Beyond T2 with three-electron density matrices: fluorophosphaethyne (FCP) with P–C–F at 90°, (6e, 5o)

The model geometry is linear, with these bond lengths in Å: C–P 1.55; C–F 1.27. From there the angle P–C–F is set to 90°. H is the Coulomb Hamiltonian of 6 electrons in the 5 natural orbitals of a ¹A′ CASSCF/cc-pVDZ solution, with 12 inner orbitals (10 a′, 2 a″) kept full. This finite model is defined by its integrals in double precision, and its lower bounds say nothing about the continuum.

Orbitals (Cs labels; main atomic weights):
1 (a′): on P; P 3s 58%, P 3p 34%
2 (a″): π(C–P); P 3p 61%, C 2p 36%
3 (a′): mixed; C 2p 51%, C 2s 22%
4 (a′): nonbonding; P 3p 72%, C 2p 17%
5 (a″): π*(C–P); C 2p 59%, P 3p 38%

The determinant Φ with occupations |22200⟩ lies at −477.7662 hartree. E is H's lowest singlet eigenvalue, in millihartree (mEh) from there, and −E will be called the correlation energy. How much of the gap that the two-electron conditions leave do the four three-electron conditions close, and which of them matter?

Energy bounds are rounded outwards (lower ones down, upper ones up). The gaps and percentages that follow come from the printed numbers, and are rounded up where marked ≤.

⟨H⟩ is linear in the one- and two-electron density matrices (the moments), so its minimum under conditions that every state obeys is a lower bound, here certified in interval arithmetic. The minimizing moments are called the optimum. With annihilators a, occupations n = a†a and their total N, ⟨B†B⟩ ≥ 0 for any linear combination B of monomials aa (D), a†a† (Q) or a†a (G). For aaa (T1) or a†aa (T2), the three-electron terms cancel in ⟨B†B + BB†⟩ ≥ 0. The moments are spin-invariant, and obey the sum rules ⟨X(N − 6)⟩ = ⟨XS_z⟩ = 0 for X = 1 or a†a.

Full CI (28 ¹A′ functions) gives a state Ψ with the leading weights |22200⟩ 0.827, |22020⟩ 0.068, |21111⟩ 0.055, |20202⟩ 0.019, |21021⟩ 0.0087, |20022⟩ 0.0072. Ψ proves E ≤ −92.5975 and is numerically exact, so a lower bound's gap to that is its own slack. With two-electron moments alone:
conditions | E ≥ | gap | gap over −E | seconds
DQG | −100.26 | 7.6625 | 8.3% | 0.04
DQG+T1 | −95.66 | 3.0625 | 3.3% | 0.06
DQG+T1+T2 | −93.147 | 0.5495 | 0.59% | 0.2

T1 and T2 each ask only that a sum of two squares be positive. With three-electron moments as further unknowns, each square can be held positive alone: ⟨B†B⟩ ≥ 0 for B of type aaa (D3) and a†a†a† (Q3), which add up to T1, and a†aa (E3) and a†a†a (F3), which add up to T2. The sum rules, now also with X = a†a†aa, tie the 20 electron triples to the 15 pairs. The unknowns grow from 106 to 557, and the new conditions are matrices of these sizes, by spatial symmetry.
operators | a′ | a″
D3, Q3, spin 1/2 | 20 | 20
D3, Q3, spin 3/2 | 4 | 6
E3, F3, spin 1/2 | 63 | 62
E3, F3, spin 3/2 | 24 | 26

Each line below adds some of them to DQG+T1+T2. An eigenvalue is the least value of a condition's mean square over B with coefficients of norm 1, and the last column has those below −10⁻⁵ of the conditions left out, at the optimum found. That optimum is uncertified. Its three-electron moments do not enter ⟨H⟩ and need not be unique, so one violated inequality can sometimes be mended at no cost, even where the whole condition cannot.
added | E ≥ | gap over −E | share of the DQG+T1+T2 gap closed | seconds | eigenvalues
D3 and Q3 | −93.000 | 0.43% | 27% | 0.4 | E3 −0.0045, F3 −0.0048
E3 | −92.6299 | 0.035% | 94% | 0.6 | Q3 −0.00035, F3 −0.00063
F3 | −92.5976 | ≤ 0.00011% | 99.98% | 0.5 | –
E3 and F3 | −92.5976 | ≤ 0.00011% | 99.98% | 0.5 | –
all four | −92.5976 | ≤ 0.00011% | 99.98% | 0.6 | –

With D3 and Q3, the optimum violates F3, for example on orbitals 2 [π(C–P)], 4 [nonbonding] and 5 [π*(C–P)]. Take B₁ = a†₄↑a†₅↑a₂↓ and B₂ = a†₂↑a†₅↑a₄↓.
rounded mean of | Ψ | optimum
B₁†B₁ = n₂↓(1−n₄↑)(1−n₅↑) = n₂↓ − n₂↓n₄↑ − n₂↓n₅↑ + n₂↓n₄↑n₅↑ | 0.82708 | 0.82545
B₂†B₂ = (1−n₂↑)n₄↓(1−n₅↑) | 0.00121 | 0.00128
B₁†B₂ = −(1−n₅↑)a†₂↑a†₂↓a₄↓a₄↑ | 0.03156 | 0.03381
In the last column the cross term's size exceeds the Cauchy–Schwarz limit √(0.82545×0.00128) = 0.03251. For B = B₁ − 21B₂, ⟨B†B⟩ = 0.82545 + 441×0.00128 − 42×0.03381 = −0.03009, against 0.03517 in Ψ. T2 lets this pass, because the optimum's ⟨BB†⟩ is about 2.2, which makes up for it. Imposing this 2×2 block alone gains next to nothing.

With E3, the optimum violates F3, for example on orbitals 1 [on P], 2 [π(C–P)], 3 [mixed], 4 [nonbonding] and 5 [π*(C–P)]. Take B₁ = a†₃↑a†₄↑a₁↓, B₂ = a†₂↑a†₅↑a₁↓ and B₃ = a†₁↑a†₄↑a₃↓.
rounded mean of | Ψ | optimum
B₁†B₁ = n₁↓(1−n₃↑)(1−n₄↑) = n₁↓ − n₁↓n₃↑ − n₁↓n₄↑ + n₁↓n₃↑n₄↑ | 0.012358 | 0.012340
B₂†B₂ = n₁↓(1−n₂↑)(1−n₅↑) | 0.009320 | 0.009358
B₃†B₃ = (1−n₁↑)n₃↓(1−n₄↑) | 0.000957 | 0.000959
B₁†B₂ = n₁↓a†₂↑a†₅↑a₄↑a₃↑ | −0.008994 | −0.008993
B₁†B₃ = −(1−n₄↑)a†₁↑a†₁↓a₃↓a₃↑ | −0.001900 | −0.001818
B₂†B₃ = a†₁↓a₅↑a₂↑a†₁↑a†₄↑a₃↓ = a†₁↑a†₁↓a†₄↑a₅↑a₃↓a₂↑ | 0.002628 | 0.002789
For B = B₁ + 2B₂ − 4B₃, the last column gives ⟨B†B⟩ = 0.012340 + 4×0.009358 + 16×0.000959 − 4×0.008993 + 8×0.001818 − 16×0.002789 = −0.000936, against 0.002126 in Ψ. T2 lets this pass, because the optimum's ⟨BB†⟩ is about 1.7, which makes up for it. Imposing this 3×3 block alone gives E ≥ −92.6296, closing 0.9% of the gap of that rung.

The optima can be compared with Ψ. In this selection, n with no arrow counts both spins, and S is an orbital's spin.
rounded mean of | Ψ | all four | DQG+T1+T2 | DQG
n₁ | 1.987 | 1.987 | 1.987 | 1.980
n₂ | 1.876 | 1.876 | 1.873 | 1.862
n₃ | 1.764 | 1.764 | 1.764 | 1.758
n₄ | 0.239 | 0.239 | 0.241 | 0.251
n₅ | 0.133 | 0.133 | 0.136 | 0.150
a†₄↑a†₄↓a₃↓a₃↑ | −0.248 | −0.248 | −0.247 | −0.260
a†₅↑a†₅↓a₂↓a₂↑ | −0.148 | −0.148 | −0.151 | −0.166
a†₅↑a†₅↓a₃↓a₃↑ | −0.063 | −0.063 | −0.061 | −0.081
S₄·S₅ | −0.036 | −0.036 | −0.038 | −0.034
S₂·S₃ | −0.036 | −0.036 | −0.037 | −0.037

So −92.5976 ≤ E ≤ −92.5975. The three-electron conditions close the gap to 0.0001 mEh, for 3.0 times the run time.